Bose–Hubbard model on the stacked triangular lattice at filling 1/2

Each site of the infinite stacked triangular lattice (triangular layers directly above one another) holds any number of bosons, n = b†b. A site has 6 in-plane bonds and 2 interlayer bonds.
H = −Σ_in-plane K_ij − ¼ Σ_interlayer K_ij + Σ u_i, with K_ij = b_i†b_j + h.c. and u = 2n(n − 1).
Bound e, the lowest energy per site at mean density ⟨n⟩ = 1/2.

Bounds and percentage ranges are rounded outwards (lower ends down, upper ends up). Gaps and other percentages come from the printed numbers.

Anderson's bound writes H as a sum of overlapping cluster Hamiltonians h, each at least its lowest level. A chemical potential handles the density: replacing u by v = u + 5n shifts e by 2.5. Each h conserves N = Σ n, so small N can be diagonalized (levels at or near the minimum are rounded down, to certified floors). For the tail of large N, h is bounded by a sum of one-site floors, since ±K_ij ≤ n_i + n_j.
An in-plane bond has h = −K₁₂ + (2/13)(v₁ + v₂). On |1, 1⟩, |2, 0⟩ (symmetrized) it is [20/13, −2; −2, 28/13]. For N = 0…2 the lowest levels are 0, −0.2308, −0.177. For whole n the floor is (4/13)n² − (7/13)n ≥ 0.3n − 69/130 on each end, so h ≥ 0.3N − 69/65, which is at least −0.1616 from N = 3 on.
An interlayer bond has 1/4 times the h of an in-plane bond.
So e ≥ −2.5 + 3 × (−0.2308) − 0.0577 ≥ −3.251.

For the star of bonds around a site, let h be 0.54u + 2.53n at the centre, plus the mean of 0.43u + 2.33n − 3K over its 6 in-plane neighbours, plus the mean of 0.03u + 0.18n − 0.25K over its 2 interlayer neighbours. For N = 0…8 the lowest levels are 0, −0.188, −0.309, −0.38, −0.4115, −0.4121, −0.387, −0.339, −0.27, and none is below −0.179 from there to N = 18. For whole n the floor is 1.08n² − 1.8n ≥ 0.2n − 0.92 on the centre, (43/300)n² − 0.255n ≥ 0.2n − 101/300 on each of 6 tips and 0.03n² − 0.065n ≥ 0.2n − 0.58 on each of 2 tips, so h ≥ 0.2N − 4.1, which is at least −0.3 from N = 19 on. The stars add up to H with u replaced by u + 5.04n, so e ≥ −2.52 − 0.4121 ≥ −2.933.

Trial states bound e from above. The best Gutzwiller product of one-site states that was found has probabilities P(0), P(1), … ≈ 0.574, 0.357, 0.064, 0.005, <0.001, … with |⟨b⟩| = 0.70. From its unrounded amplitudes, on-site energy 0.3185 and hopping −3.1732 give e ≤ −2.854. Products of clusters of 2 sites, holding 1/6 of the in-plane bonds, give −2.856. Those of 3 sites, holding 1/3 of the in-plane bonds, give −2.858. Those of 4 sites, holding 5/12 of the in-plane bonds, give −2.859.

In the table, a cluster's bonds first have equal weights within a class, each with its share of its ends. Then each u, n and bond gets its own weight. The chemical potential is optimized for every entry. Sectors up to the listed N (lower for a row's smaller clusters) are certified one by one, on symmetric states, which hold the lowest level by Perron–Frobenius. A star's rim is the bonds among its tips. Gaps from the reweighted bounds to −2.859 are relative to T = 3.17, the size of the hopping energy in the cluster product.
clusters | sites | N ≤ | states in the largest sector | e ≥ (equal) | e ≥ (reweighted) | gap | seconds
bonds | 2, 2 | 24 | 13 | −3.251 | −3.251 | 12% | 0.2
triangles + interlayer bonds | 3, 2 | 5 | 5 | −3.071 | −3.059 | 6.3% | 0.06
two triangles on one bond + interlayer bonds | 4, 2 | 6 | 30 | −3.056 | −3.042 | 5.8% | 0.1
stars | 9 | 19 | 13136 | −2.933 | −2.932 | 2.3% | 5
stars with their rims | 9 | 19 | 117798 | −2.937 | −2.932 | 2.3% | 68

Once averaged over the lattice's symmetries, a state has the same ⟨n⟩, ⟨u⟩ and ⟨K⟩ throughout each class, and reweighting exploits that. The optimum of the equally weighted stars with their rims has these uncertified averages:
part | averages | its best share of the class's u or K
α: 1 site of degree 8 | ⟨n⟩ = 0.50, ⟨u⟩ = 0.265 | 0.50
β: 6 sites of degree 3 | ⟨n⟩ = 0.50, ⟨u⟩ = 0.252 | 0.47
γ: 2 sites of degree 1 | ⟨n⟩ = 0.43, ⟨u⟩ = 0.177 | 0.03
6 in-plane bonds α–β | ⟨K⟩ = 0.98 | 0.92
2 interlayer bonds α–γ | ⟨K⟩ = 0.90 | 1.00
6 in-plane bonds β–β | ⟨K⟩ = 0.99 | 0.08
After reweighting, ⟨u⟩ = 0.259 on sites, ⟨K⟩ = 0.98 on in-plane bonds and ⟨K⟩ = 0.97 on interlayer bonds. Leaving the weights of n, of u or of the bonds unoptimized gives −2.936, −2.936 or −2.936. With all weights free, also making equivalent sites agree on every P(n) up to n = 4 adds nothing visible. At the reweighted optimum (−2.932) the 9-site cluster has N = 4 and 5 with weights 0.50 and 0.50, and P(n) ≈ 0.562, 0.378, 0.057, 0.003, <0.001, … on a site of degree 8, against 0.573, 0.359, 0.063, 0.005, <0.001, … in the cluster product. Thus −2.932 ≤ e ≤ −2.859, and the Gutzwiller bound is too high by 0.15% to 2.5% of T.

With the hopping scaled by s, using reweighted two triangles on one bond + interlayer bonds:
s | e ≥ | Gutzwiller e ≤ | its largest |⟨b⟩|
1/4 | −0.679 | −0.563 | 0.65
1/2 | −1.449 | −1.293 | 0.68
3/4 | −2.241 | −2.066 | 0.69
5/4 | −3.847 | −3.651 | 0.70
3/2 | −4.655 | −4.451 | 0.70
2 | −6.273 | −6.060 | 0.70
As e is concave in s, the true hopping energy at s = 1 is at least (−6.273 + 2.859)/1 = −3.414 and at most (−2.859 + 0.679)/0.75 < −2.906.